One biased qubit and two modes with transverse and rotating-wave coupling

With Pauli matrices X, Y, Z and untruncated oscillators a and b, in units of a's quantum,
H = 0.1X + 0.5Z + a†a + 0.5b†b + 0.4X(a + a†) + [(0.4X − 0.4iY)b† + h.c.].
Bound the ground energy E from below, by sums of squares and by constraints on the ground state's moments.

Bounds are rounded outwards (lower ones down, upper ones up). Gaps and percentages come from the printed numbers, unless stated otherwise.

H is real. A Ritz state with up to 8 quanta gives E ≤ −0.74914447, which is S ≈ 0.239 below the uncoupled level at −0.510. Dropping the squares A†A with A = 0.4X + a and 0.5A†A with A = 0.8X − 0.8iY + b leaves −0.8 + 0.1X − 0.14Z, so E ≥ −0.9721, a gap of 0.93 S.

Any other squares A†A may be dropped too, if what remains acts on the qubit alone. Letting A combine a, a†, b, b† and qubit operators of the same symmetry gives −0.8572, closing 52% of that gap. Further terms in A, the best pair first, with the runners-up in brackets:
Zb and Zb†: −0.7599, 95% closed (in their place, the pair with Za would reach about −0.8091 and that with Xb −0.8424).
Xa and Xa†: −0.7573, 96% closed (in their place, the pair with iYa would reach about −0.7580 and that with Xb −0.7581).
Xb and Xb†: −0.7540, 98% closed (in their place, the pair with iYb would reach about −0.7555 and that with Za −0.7559).
iYb and iYb†: −0.7532, 98% closed (in their place, the pair with Za would reach about −0.7533 and that with iYa −0.7533).

Pruned and rounded, such a certificate is H = R + Σ Qᵢⱼvᵢ†vⱼ, with Q positive semidefinite and given by its lower triangle:
v = (1, X, iY, Z, a, a†, b, b†, Zb, Zb†),
Q = [0.028; 0.07, 0.396; −0.02, −0.198, 0.248; 0.027, 0.07, −0.02, 0.028; −0.01, 0.352, −0.046, −0.01, 0.989; 0.01, 0.048, −0.046, 0.01, 0, 0.011; 0.012, 0.032, −0.008, 0.012, −0.003, 0.004, 0.007; 0.023, 0.044, 0.017, 0.023, −0.004, 0.003, 0.011, 0.027; −0.058, −0.306, 0.31, −0.058, −0.003, −0.066, −0.025, −0.011, 0.435; 0.023, 0.069, 0.014, 0.023, 0.066, 0.003, 0.011, 0.025, −0.011, 0.031].
Expanding reproduces H's terms with oscillators, for example:
Xa: 0.352 + 0.048 = 0.4
Xb: 0.032 + 0.044 + 0.31 + 0.014 = 0.4
iYb: 0.306 + 0.069 + 0.008 + 0.017 = 0.4
a†a: 0.989 + 0.011 = 1
b†b: 0.007 + 0.027 + 0.435 + 0.031 = 0.5
a: −0.01 + 0.01 = 0
b: 0.012 + 0.023 − 0.058 + 0.023 = 0
iYa: 0.046 − 0.046 = 0
Za: −0.01 + 0.01 = 0
Zb: −0.058 + 0.023 + 0.012 + 0.023 = 0
What remains is R = −0.769, so E ≥ −0.769. This short version closes 91% of the first gap.

Allowing every A that is linear in the oscillators is the same as minimizing ⟨H⟩ over moments of degree 2 with all ⟨A†A⟩ ≥ 0, and gives −0.7527. An eigenstate also has ⟨[H, O]⟩ = 0, which that optimum violates. Of the most violated cases, these four gain most, with shares from unrounded bounds:
[H, Xa] = −0.4 − Xa + iYa + 0.8(Zab − Zb†a) has the mean 0.031. Imposed alone, it closes 13% of what is left.
[H, Xb] = −0.4 − 0.4Z − 0.5Xb + iYb + 0.8(Zb² − Zb†b) has the mean 0.025. Imposed alone, it closes 5.1% of what is left.
[H, iYa] = −0.4Z + Xa − iYa − 0.2Za − 0.8(Za² + Za†a + Zab + Zb†a) has the mean −0.028. Imposed alone, it closes 4.3% of what is left.
[H, Zb] = 0.4X − 0.4iY − 0.2iYb − 0.5Zb − 0.8i(Yab + Ya†b + Yb² + Yb†b) − 0.8(Xb² − Xb†b) has the mean −0.019. Imposed alone, it closes 2.7% of what is left.
A ground state has ⟨O†[H, O]⟩ ≥ 0 as well, since O cannot lower its energy. The cases that limit the fourth moments are
O = a²: ⟨0.8Xa†²a + 2a†²a²⟩ ≤ 0.
O = ab: ⟨0.4(Xa†b†a + Xa†b†b) − 0.4iYa†b†a + 1.5a†b†ab⟩ ≤ 0.
O = b²: ⟨0.8Xb†²b − 0.8iYb†²b + b†²b²⟩ ≤ 0.

In the table O runs over the products whose commutator fits the degree, and ⟨Oᵢ†[H, Oⱼ]⟩ is a positive matrix.
constraints | moments | lower bound | gap/S | time
degree 2: squares | 32 | −0.7527 | 0.015 | 9 ms
and [H, O] | 32 | −0.7515 | 0.0099 | 10 ms
and O†[H, O] | 32 | −0.7515 | 0.0099 | 20 ms
degree 4: squares alone | 145 | −0.7527 | 0.015 | 50 ms
and O†[H, O] for O = a², ab, b² | 145 | −0.749224 | 3.3e-4 | 30 ms
and [H, O] | 145 | −0.749180 | 1.5e-4 | 40 ms
and O†[H, O] | 145 | −0.74914467 | 8.4e-7 | 90 ms
Squares of degree 4 alone gain nothing, as their quartic terms cannot cancel. The solver's residuals are bounded with the ground state's ‖aᵏψ‖ ≤ 0.4ᵏ and ‖bᵏψ‖ ≤ 1.6ᵏ, which follow from taking those powers for O. Maximizing ⟨H⟩ under the last row's constraints gives E ≤ −0.749097 with no trial state.

With ⟨H⟩ held below the Ritz bound, the sixth row encloses these moments of the equal mixture of ground states:
moment | first row's optimum (uncertified) | proved
⟨X⟩ | −0.725 | [−0.761, −0.757]
⟨Z⟩ | −0.329 | [−0.3449, −0.3438]
⟨Xa⟩ | −0.323 | [−0.3138, −0.3134]
⟨Xb⟩ | −0.569 | [−0.5575, −0.5570]
⟨iYb⟩ | −0.261 | [−0.249, −0.247]
⟨a²⟩ | 0.129 | [0.1253, 0.1255]
⟨a†a⟩ | 0.117 | [0.1134, 0.1137]
⟨b†b⟩ | 0.581 | [0.5601, 0.5610]